Casimir bounds for Fe₉ as a fan of 7 triangles

All 9 sites are Fe³⁺ (s = 5/2). H = Σ J Sᵢ·Sⱼ over 15 bonds (model values, cm⁻¹):
J = 60 on 1–9, 2–9, 3–9, 4–9, 5–9, 6–9, 7–9, 8–9
J = 10 on 1–2, 2–3, 3–4, 4–5, 5–6, 6–7, 7–8
Bound E₀, the lowest of its 1.0×10⁷ energies, by splitting H into solvable pieces.

Bounds are rounded outwards (lower ones down, upper ones up). Gaps, the slack and its shares come from the printed numbers.

If H is a sum of pieces, E₀ is at least the sum of their lowest eigenvalues. S(A) sums the spins on the sites A, so S(A)² = Σ s(s+1) + 2Σ Sᵢ·Sⱼ. Two such spins of sizes a and b, coupled to c (written a ⊗ b → c), have S(A)·S(B) = [c(c+1) − a(a+1) − b(b+1)]/2. Images are under (1 8)(2 7)(3 6)(4 5).

Minimizing each bond, E₀ ≥ −7×10×(5/2)×(5/2 + 1) − 8×60×(5/2)×(5/2 + 1) = −4812.5. That would need S₉·S(1…8) = −8×8.75 = −70, below its minimum −52.5.

A star is a site with some of its neighbours. A linear program shares the couplings among stars:
  55 S₉·S(1…8) ≥ −55×(5/2)×(20 + 1) = −2887.5
  5 S₂·S(1,3,9) ≥ −5×(5/2)×(15/2 + 1) = −106.25; likewise S₇·S(6,8,9)
  5 S₃·S(2,4,9) ≥ −5×(5/2)×(15/2 + 1) = −106.25; likewise S₆·S(5,7,9)
  5 S₄·S(3,5,9) ≥ −5×(5/2)×(15/2 + 1) = −106.25; likewise S₅·S(4,6,9)
  5 S₁·S(2,9) ≥ −5×(5/2)×(5 + 1) = −75; likewise S₈·S(7,9)
Pairs in several pieces get their full J: 2×5 = 10 on 1–2, 2–3, 3–4, 4–5; 55 + 5 = 60 on 1–9, 2–9, 3–9, 4–9 (and pairs equivalent by symmetry). So E₀ ≥ −2887.5 − 2×106.25 − 2×106.25 − 2×106.25 − 2×75 = −3675. No weights do better: ⟨Sᵢ·Sⱼ⟩ = −8.75 on 1–2, 7–8; −6.25 on 1–9, 2–3, 2–9, 4–9, 5–9, 6–7, 7–9, 8–9; −7.5 on 3–4, 3–9, 4–5, 5–6, 6–9 obeys all such inequalities at this energy. But it makes S(1,2,9)² = 26.25 + 2×(−8.75 − 2×6.25) = −16.25, below its minimum 0.75.

Adding triangles:
  30 S₉·S(1…8) ≥ −30×(5/2)×(20 + 1) = −1575
  10 S₉·S(1,2,5,6,8) ≥ −10×(5/2)×(25/2 + 1) = −337.5; likewise S₉·S(1,3,4,7,8)
  5 S(1,2,9)² ≥ 5×(1/2)×(3/2) = 3.75; likewise S(7,8,9)²
  5 S(2,3,9)² ≥ 5×(1/2)×(3/2) = 3.75; likewise S(6,7,9)²
  5 S(3,4,9)² ≥ 5×(1/2)×(3/2) = 3.75; likewise S(5,6,9)²
  5 S(4,5,9)² ≥ 5×(1/2)×(3/2) = 3.75
Pairs in several pieces get their full J: 30 + 3×10 = 60 on 1–9, 2–9, 3–9, 4–9 (and pairs equivalent by symmetry). Subtract the squares' s(s+1) terms, 105×8.75 = 918.75. So E₀ ≥ −1575 − 2×337.5 + 2×3.75 + 2×3.75 + 2×3.75 + 3.75 − 918.75 = −3142.5. Bicliques such as S(1,3)·S(2,9) gain nothing.

S(A)², S(B)² and S(A)·S(B) commute, so mixed pieces are solvable too, bonded or not:
  60 S₉·S(1…8) + 4 S(1…8)² is least at 5/2 ⊗ 18 → 31/2: 60×(−47.5) + 4×342 = −1482
  −8 S(1,2)·S(4,5) + S(1,2)² + 0.5 S(4,5)² is least at 5 ⊗ 5 → 10: −8×25 + 30 + 0.5×30 = −155 [2 images]
  −8 S(2,3)·S(6,7) + S(2,3)² + S(6,7)² is least at 5 ⊗ 5 → 10: −8×25 + 30 + 30 = −140
  −8 S₁·S₃ ≥ −8×(5/2)×(5/2) = −50; likewise S₆·S₈
  −8 S₁·S₆ ≥ −8×(5/2)×(5/2) = −50; likewise S₃·S₈
  −8 S₁·S₇ ≥ −8×(5/2)×(5/2) = −50; likewise S₂·S₈
  −8 S₁·S₈ ≥ −8×(5/2)×(5/2) = −50
  2 S₃·S₄ ≥ −2×(5/2)×(5/2 + 1) = −17.5; likewise S₅·S₆
  −8 S₃·S₅ ≥ −8×(5/2)×(5/2) = −50; likewise S₄·S₆
Pairs in several pieces get their full J: 8 + 2 = 10 on 1–2, 2–3, 3–4; 8 − 8 = 0 on 1–3, 1–4, 1–5, 1–6, 1–7, 1–8, 2–4, 2–5, 2–6, 2–7, 3–5, 3–6; 8 + 2×1 = 10 on 4–5 (and pairs equivalent by symmetry). Subtract the squares' s(s+1) terms, 42×8.75 = 367.5. So E₀ ≥ −1482 − 2×155 − 140 − 2×50 − 2×50 − 2×50 − 50 − 2×17.5 − 2×50 − 367.5 = −2784.5.

Any state's mean energy bounds E₀ from above. A collinear state with 9 down frustrates 1–2, 2–3, 3–4, 4–5, 5–6, 6–7, 7–8 and gives −8×375 + 7×62.5 = −2562.5. In a coupled state Sᵢ acts as gᵢS(A) (projection theorem), with g = 1 at first. Joining A to B adds the energy K times the product S(A)·S(B), where K = Σ J gᵢgⱼ over the bonds between them:
  Align S(1…8) to 20: g = 1/8, inner bonds 7×10×6.25 = 437.5.
  S(1…8) with S₉, 20 ⊗ 5/2 → 35/2: product (323.75 − 420 − 8.75)/2 = −52.5, K = 8×60×(1/8) = 60, energy −3150.
So E₀ ≤ 437.5 − 3150 = −2712.5, with S = 35/2.

method | certified E₀ | relative gap to −2712.5
15 bonds | ≥ −4812.5 | 77%
+ 273 stars | ≥ −3675.0 | 35%
+ 7 triangles | ≥ −3142.5 | 16%
+ 6 bicliques | ≥ −3142.5 | 16%
15 pieces as above | ≥ −2784.5 | 2.7%
best mixed pieces found (0.2 s) | ≥ −2712.51 | <0.001%
SDP, ⟨O†O⟩ ≥ 0 for O linear in the spins (20 moments, <0.1 s) | ≥ −3587.6 | 32%
SDP, O quadratic (366 moments, 0.2 s) | ≥ −2712.51 | <0.001%
collinear | ≤ −2562.5 | 5.5%
coupled | ≤ −2712.5 | 0
matrix-product state (6 multiplets kept, S = 35/2, 0.6 s) | ≤ −2712.49 | <0.001%

Uncertified ⟨Sᵢ·Sⱼ⟩, averaged over images, in the matrix-product state (coupled state in brackets): 6.25 (6.25) on 1–2, −6.56 (−6.56) on 1–9, 6.25 (6.25) on 2–3, −6.56 (−6.56) on 2–9, 6.25 (6.25) on 3–4, −6.56 (−6.56) on 3–9, 6.25 (6.25) on 4–5, −6.56 (−6.56) on 4–9. The last split's slack, −2712.5 + 2784.5 = 72, divides among its pieces by how far their means in that state (from unrounded correlations) exceed their minima:
piece | mean | minimum | share with images
2 S₃·S₄ | 12.5 | −17.5 | 83%
60 S₉·S(1…8) + 4 S(1…8)² | −1470 | −1482 | 17%
−8 S(1,2)·S(4,5) + S(1,2)² + 0.5 S(4,5)² | −155 | −155 | 0%
−8 S(2,3)·S(6,7) + S(2,3)² + S(6,7)² | −140 | −140 | 0%
−8 S₁·S₃ | −50 | −50 | 0%
−8 S₁·S₆ | −50 | −50 | 0%
−8 S₁·S₇ | −50 | −50 | 0%
−8 S₁·S₈ | −50 | −50 | 0%
−8 S₃·S₅ | −50 | −50 | 0%